Two electrons in a box with a barrier, in one dimension

Two electrons (ħ = m = 1) move in the continuum between hard walls at x = ±3, in the potential v(x) = 2χ[−0.5, 0.5], where χ is 1 on its interval and 0 elsewhere. They have the softened Coulomb repulsion w(r) = 2/√(r² + 0.0625). E is the lowest singlet, and E′ the lowest triplet.

Bounds, including those on w, one-electron levels and Onsager's cost, are rounded outwards (lower ones down, upper ones up). Tabulated gaps come from the printed numbers.

The lowest one-electron levels are:
orbital | free wavenumber | energy to first order in v | certified at least
1 | (1/6)π | 0.137 + 0.652 | 0.485
2 | (1/3)π | 0.548 + 0.058 | 0.593
3 | (1/2)π | 1.234 + 0.546 | 1.838
4 | (2/3)π | 2.193 + 0.196 | 2.355
Dropping w gives E ≥ 2 × 0.485 = 0.970, and w ≥ w(6) ≥ 0.333 raises that to 1.303.

Onsager: w is positive definite, so the two electrons with countercharges 0.5 and 0.5 at −1.5 and 1.5 have energy ≥ 0, self-terms included. In place of their repulsion, v gains 0.5w(|x + 1.5|) + 0.5w(|x − 1.5|), at a cost of ½(2 + 0.5² + 0.5²)w(0) + 0.25w(3) ≤ 10.167. The new levels give E ≥ 2 × 2.791 − 10.167 = −4.585, worse than dropping w.

A preliminary trial state gives E ≤ 1.79. Bazley's inequality w ≥ P[P(w + c)⁻¹P]⁻¹P − c holds for any projection P and shift c > 0. If P keeps the orbital products with energy under the cutoff 1.79 + c, all others stay at or above 1.79, and a finite matrix gives the bound. For the orbitals (1,1) alone, ⟨w⟩ ≈ 2.282 would become 1/0.5515 − 0.5 ≈ 1.313 at c = 0.5. The cutoff 2.29 keeps (1,1), (1,2) and (2,2), where 1/(w + 0.5) ≈ [[0.552, 0, −0.265], [0, 0.299, 0], [−0.265, 0, 0.571]]. From unrounded entries and orbital energies, H becomes [[2.805, 0, 1.084], [0, 3.924, 0], [1.084, 0, 2.940]], which gives 1.786. The final trial state's main configurations in the first eight orbitals have these uncertified weights.
orbitals | energy | in that matrix's lowest state | in the final trial state
(1,1) | 2 × 0.485 = 0.970 | 0.5311 | 0.5164
(2,2) | 2 × 0.593 = 1.186 | 0.4689 | 0.4569
(1,3) | 0.485 + 1.838 = 2.323 | left out | 0.0244
(2,4) | 0.593 + 2.355 = 2.948 | left out | 0.0022
all others | – | under 0.0005 | 0.0001

Rayleigh–Ritz gives upper bounds, and gaps are relative to w's effect, 0.820.
c | cutoff | states | lower | upper | gap | time
0.5 | 2.29 | 3 | 1.786 | 1.858 | 8.8% | 0.10 s
3 | 4.79 | 12 | 1.78967 | 1.78986 | 0.023% | 0.096 s
10 | 11.79 | 30 | 1.789719 | 1.789755 | 0.0044% | 80 ms
30 | 31.79 | 87 | 1.789723 | 1.789748 | 0.0030% | 90 ms
So 1.789723 ≤ E ≤ 1.789748. Even without w, the enclosures of the orbital energies would leave a gap of 4.6×10⁻⁵. The trial state has ⟨w⟩ ≈ 0.683 and largest natural occupations 1.080, 0.918, 0.002, under 0.001.

The same method encloses the other state.
state | bound without w | main orbitals and weight | lower | upper | minus E
lowest triplet | 1.078 | (1,2), 98% | 1.790921 | 1.790946 | [0.001173, 0.001223]

Other repulsions give:
w | E | E′ − E
0.2/√(r² + 0.0625) | [1.11907, 1.11913] | [0.03422, 0.03432]
0.5/√(r² + 0.0625) | [1.25050, 1.25055] | [0.01337, 0.01346]
1/√(r² + 0.0625) | [1.43886, 1.43890] | [0.00495, 0.00503]
3/√(r² + 0.0625) | [2.12462, 2.12465] | [0.00035, 0.00041]